The 0–0 Franck–Condon factor for ⁸⁰Se¹H⁻ → ⁸⁰Se¹H

In the photodetachment of ⁸⁰Se¹H⁻, each electronic state has a vibrational Hamiltonian H = −B d²/dρ² + V on ρ = r/rₑ > 0, where r is the bond length and z = 1 − 1/ρ. In cm⁻¹, for the reduced mass 0.99527 u, without rotation or electron spin:

⁸⁰Se¹H⁻ (¹Σ⁺): rₑ = 1.477 Å, B = 7.764, V = 181000z² − 89000z³ − 180000z⁴ − 126000z⁵ + 860000z⁶, fitted to CCSD(T)/def2-TZVPPD energies from 1.19 to 2.07 Å.
⁸⁰Se¹H (²Π): rₑ = 1.472 Å, B = 7.817, V = 189400z² − 78000z³ − 191000z⁴ − 185000z⁵ + 900000z⁶, fitted to CCSD(T)/def2-TZVPP energies from 1.18 to 2.08 Å.

Outside those ranges each V is only made to keep a single well. These rounded numbers define the problem. Use energy bounds to enclose q, the squared overlap in r of the two exact ground states. All claims are about this model, not about experiment.

Bounds, including any figure marked "at least", are rounded outwards (lower ones down, upper ones up), with Eckart's ε − L and α rounded up, and β − L down. Percentages, ratios and ⟨V⟩ (as ε less the kinetic energy) come from the printed numbers, but ε − L for several functions does not.

If a trial state has energy ε, and L ≤ E₀ and ε < β ≤ E₁, then Eckart's inequality limits its angle α from the ground state: sin²α ≤ (ε − L)/(β − L), in radians. A better L is Temple's, ε − σ²/(β − ε), where σ² is the energy variance. Kratzer's potential D(z − η)² supplies a first L, and β, through its levels D(1 − η)²(1 − g/n²), with g = D/B and n = v + ½ + √(g + ¼).

For ⁸⁰Se¹H⁻, V ≥ 128330(z − 0.00021)² − 0.1 (g = 16529) gives L = 993, and V ≥ 128000z² gives β = 2940. The state ρ^151.87 exp(−150.5ρ) has kinetic energy 7.764·150.5²/302.74 = 580.88 and ⟨V⟩ ≈ 592.37, so ε ≤ 1173.25. Then sin²α ≤ 181/1947, and α ≤ 0.310. Its energy variance is 1792, so Temple's bound is L = 1172.23, which gives sin²α ≤ 1.02/1767 and α ≤ 0.0241. On a grid, uncertified, α = 0.0063.

For ⁸⁰Se¹H, V ≥ 135240z² (g = 17301) gives L = 1024, and V ≥ 135000z² gives β = 3031. The state ρ^154.8 exp(−153.5ρ) has kinetic energy 7.817·153.5²/308.6 = 596.844 and ⟨V⟩ ≈ 608.199, so ε ≤ 1205.043. Then sin²α ≤ 182/2007, and α ≤ 0.306. Its energy variance is 1374, so Temple's bound is L = 1204.289, which gives sin²α ≤ 0.754/1826 and α ≤ 0.0204. On a grid, uncertified, α = 0.0055.

In r the trial states decay as exp(−101.89573r) and exp(−104.27989r), and peak at 1.4904 and 1.4845 Å. With I(n, k) = Γ(n)/kⁿ their overlap is

I(307.67, 206.17562)/√(I(304.74, 203.79146)·I(310.6, 208.55978)) ≈ 0.99934 ≈ cos 0.03642.

Angles between states obey the triangle inequality, so with Temple's bounds the exact states are 0.03642 ± 0.0445 apart, and 0.9934 ≤ q ≤ 1.0000. The table's later rows mix in neighbouring powers of ρ, equally on both sides, and θ is the angle between the two trial states.

functions | L from | ε − L of ⁸⁰Se¹H⁻ | α of ⁸⁰Se¹H⁻ | ε − L of ⁸⁰Se¹H | α of ⁸⁰Se¹H | θ | q | width/0.9987317 | time
1 | Kratzer | 181 | 0.310 | 182 | 0.306 | 0.0364 | [0.63, 1.00] | 37% | –
1 | Temple | 1.02 | 0.0241 | 0.754 | 0.0204 | 0.03642 | [0.9934, 1.0000] | 0.66% | 6 ms
3 | Temple | 1.01 | 0.0240 | 0.736 | 0.0201 | 0.03579 | [0.9936, 1.0000] | 0.64% | 8 ms
5 | Temple | 0.00131 | 0.000862 | 0.00197 | 0.00104 | 0.035671 | [0.99858, 0.99887] | 0.029% | 20 ms
7 | Temple | 0.000204 | 0.000340 | 0.000146 | 0.000283 | 0.0356702 | [0.998683, 0.998773] | 0.0090% | 20 ms
9 | Temple | 1.13×10⁻⁶ | 2.53×10⁻⁵ | 1.06×10⁻⁶ | 2.41×10⁻⁵ | 0.03567022 | [0.9987246, 0.9987317] | 0.00071% | 30 ms

Three functions gain almost nothing over one. From 1 to 9 functions the sum of Temple's two gaps shrinks 810000-fold, but that of the angles, which go as their square roots, only 900-fold. In the last row ⁸⁰Se¹H⁻ contributes 51% of the total. Harmonic states exp(−a(r − rₑ)²/2), with a₁ = 69.9899 and a₂ = 71.8380 Å⁻² and centres 0.005 Å apart, would give q = [2√(a₁a₂)/(a₁ + a₂)]·exp(−0.005²a₁a₂/(a₁ + a₂)) ≈ 0.999029, too high by at least 0.00029. Since q > ½, no other level of ⁸⁰Se¹H can take a larger share than v = 0. The nine functions put the zero-point energies in [1172.9842, 1172.9843] and [1204.8468, 1204.8469], so it changes by an amount in [31.86250, 31.86270] cm⁻¹.

Gaps and ratios use the printed bounds unless stated. Intermediate decimals and uncertified values are each rounded from full precision.